The order of the low levels of HeH₃³⁺ (line with spacings R, 3R/2 and R, R = 1.5 bohr)

Two electrons move in the continuum around fixed nuclei: He, H(1), H(2) and H(3) lie on a line in that order, with spacings R, 3R/2 and R, where R = 1.5. In atomic units Ĥ = h₁ + h₂ + 1/r₁₂, with h = −∇²/2 − 2/r_He − 1/r_H(1) − 1/r_H(2) − 1/r_H(3). Energies omit the nuclear repulsion, 1/1.5 + 2/1.5 + 1/2.25 + 1/3.75 + 2/3.75 + 2/5.25 ≈ 3.625. The point group is C∞v, of whose rotations about the z axis only multiples of 45° are used to sort the states. Levels are numbered 1¹Σ⁺, 2¹Σ⁺, … in each sector. How much of their order can be proved?

Bounds are rounded outwards (lower ones down, upper ones up). Gaps come from the printed numbers.

The states of h below −0.77 are counted by the eigenvalues above 1 of its Birman–Schwinger kernel. Expanding that in 1540 Sturmians, with a bound on the rest, shows that eigenvalue number 18 is at most 0.969, so there are only 17: 7×σ + 4×π + δ. Gaussian orbitals |i⟩ approximate those, and 4×σ + 3×π more allow for correlation. Bounds on their residuals prove h ≥ Σ eᵢ|i⟩⟨i| − 0.77(1 − P), where P projects on all 27. These are the main ones used below, with their radius about the centre of charge, their mean inverse distance from each kind of centre (which shows where they sit) and their e:

orbital | √⟨r²⟩ | ⟨1/r_He⟩ | ⟨1/r_H(1)⟩ | ⟨1/r_H(2)⟩ | ⟨1/r_H(3)⟩ | e
1σ | 2.10 | 1.91 | 0.78 | 0.29 | 0.20 | −3.1760
2σ | 1.86 | 0.50 | 0.78 | 0.85 | 0.50 | −2.1983
3σ | 2.30 | 0.53 | 0.79 | 0.74 | 0.67 | −1.9191
1π | 2.42 | 0.55 | 0.56 | 0.34 | 0.23 | −1.4739
4σ | 3.1 | 0.36 | 0.48 | 0.62 | 0.77 | −1.3358
5σ | 3.4 | 0.51 | 0.40 | 0.33 | 0.25 | −1.2212
2π | 3.0 | 0.35 | 0.37 | 0.46 | 0.37 | −1.1715

Without repulsion a configuration has its bare energy, the sum of its e. A state with an electron outside P is only known to lie above −3.1760 − 0.77 = −3.9460, a ceiling on every bound from these orbitals. Bazley's projection restores part of the repulsion: by Cauchy–Schwarz, 1/r₁₂ is at least the operator that is (Q r₁₂ Q)⁻¹ on a set Q of configurations and 0 elsewhere, so that replacement lowers every level. Here Q holds all 729 products, and the true Ĥ in the same space gives upper bounds (22 s). Each gap is relative to the level's distance below the one-electron ion at −3.175.

level | leading configuration (uncertified) | its bare energy | lower | upper | gap
1¹Σ⁺ | (1σ)² 86% | −3.1760 − 3.1760 = −6.3520 | −5.381 | −5.314 | 3.1%
1³Σ⁺ | 1σ 2σ 84% | −3.1760 − 2.1983 = −5.3743 | −5.041 | −5.037 | 0.21%
2¹Σ⁺ | 1σ 2σ 64% | −3.1760 − 2.1983 = −5.3743 | −5.012 | −5.001 | 0.60%
2³Σ⁺ | 1σ 3σ 79% | −3.1760 − 1.9191 = −5.0951 | −4.671 | −4.661 | 0.67%
3¹Σ⁺ | 1σ 3σ 51% | −3.1760 − 1.9191 = −5.0951 | −4.545 | −4.504 | 3.1%
1³Π | 1σ 1π 78% | −3.1760 − 1.4739 = −4.6499 | −4.226 | −4.219 | 0.67%
1¹Π | 1σ 1π 66% | −3.1760 − 1.4739 = −4.6499 | −4.207 | −4.198 | 0.88%
3³Σ⁺ | 1σ 4σ 85% | −3.1760 − 1.3358 = −4.5118 | −4.206 | −4.190 | 1.6%
4¹Σ⁺ | 1σ 4σ 63% | −3.1760 − 1.3358 = −4.5118 | −4.155 | −4.111 | 4.7%
4³Σ⁺ | 1σ 5σ 74% | −3.1760 − 1.2212 = −4.3972 | −4.036 | −4.020 | 1.9%
2³Π | 1σ 2π 71% | −3.1760 − 1.1715 = −4.3475 | −4.024 | −4.009 | 1.8%
5¹Σ⁺ | 1σ 5σ 56% | −3.1760 − 1.2212 = −4.3972 | −4.018 | −3.993 | 3.1%
2¹Π | 1σ 2π 55% | −3.1760 − 1.1715 = −4.3475 | −3.997 | −3.973 | 3.0%

The same calculation puts every other level at −3.946 or above, so exactly 5·1 + 2·2 + 4·3 + 2·6 = 33 states lie lower, counting each level's spin and spatial degeneracy. The proved order is 1¹Σ⁺ < 1³Σ⁺ < 2¹Σ⁺ < 2³Σ⁺ < 3¹Σ⁺ < 1³Π < {1¹Π, 3³Σ⁺} < 4¹Σ⁺ < {4³Σ⁺, 2³Π, 5¹Σ⁺, 2¹Π}, with chains of overlapping enclosures in braces. Within braces, 4³Σ⁺ lies below 5¹Σ⁺ and 2¹Π; 2³Π lies below 2¹Π.

Separate Temple–Lehmann bounds with correlated Gaussians narrow 1¹Σ⁺ to [−5.321117, −5.321004], 1³Σ⁺ to [−5.038267, −5.038111], 2¹Σ⁺ to [−5.00274, −5.00233] and 1³Π to [−4.220897, −4.220042].

Where one configuration makes up at least half of both a triplet and a singlet of the same symmetry, the best of these enclosures test Hund's rule. The means are those of the pure configuration in each spin:

configuration | levels | ⟨r₁₂⟩ | ⟨1/r₁₂⟩ | singlet − triplet | lower level
1σ 2σ | 1³Σ⁺, 2¹Σ⁺ | 3.02, 2.85 | 0.401, 0.522 | [0.035371, 0.035937] | triplet
1σ 3σ | 2³Σ⁺, 3¹Σ⁺ | 3.26, 3.10 | 0.411, 0.553 | [0.116, 0.167] | triplet
1σ 1π | 1³Π, 1¹Π | 2.40, 2.24 | 0.499, 0.587 | [0.013042, 0.022897] | triplet
1σ 4σ | 3³Σ⁺, 4¹Σ⁺ | 4.04, 3.99 | 0.329, 0.382 | [0.035, 0.095] | triplet
1σ 5σ | 4³Σ⁺, 5¹Σ⁺ | 2.98, 2.94 | 0.404, 0.478 | [0.002, 0.043] | triplet
1σ 2π | 2³Π, 2¹Π | 3.74, 3.70 | 0.333, 0.365 | [0.012, 0.051] | triplet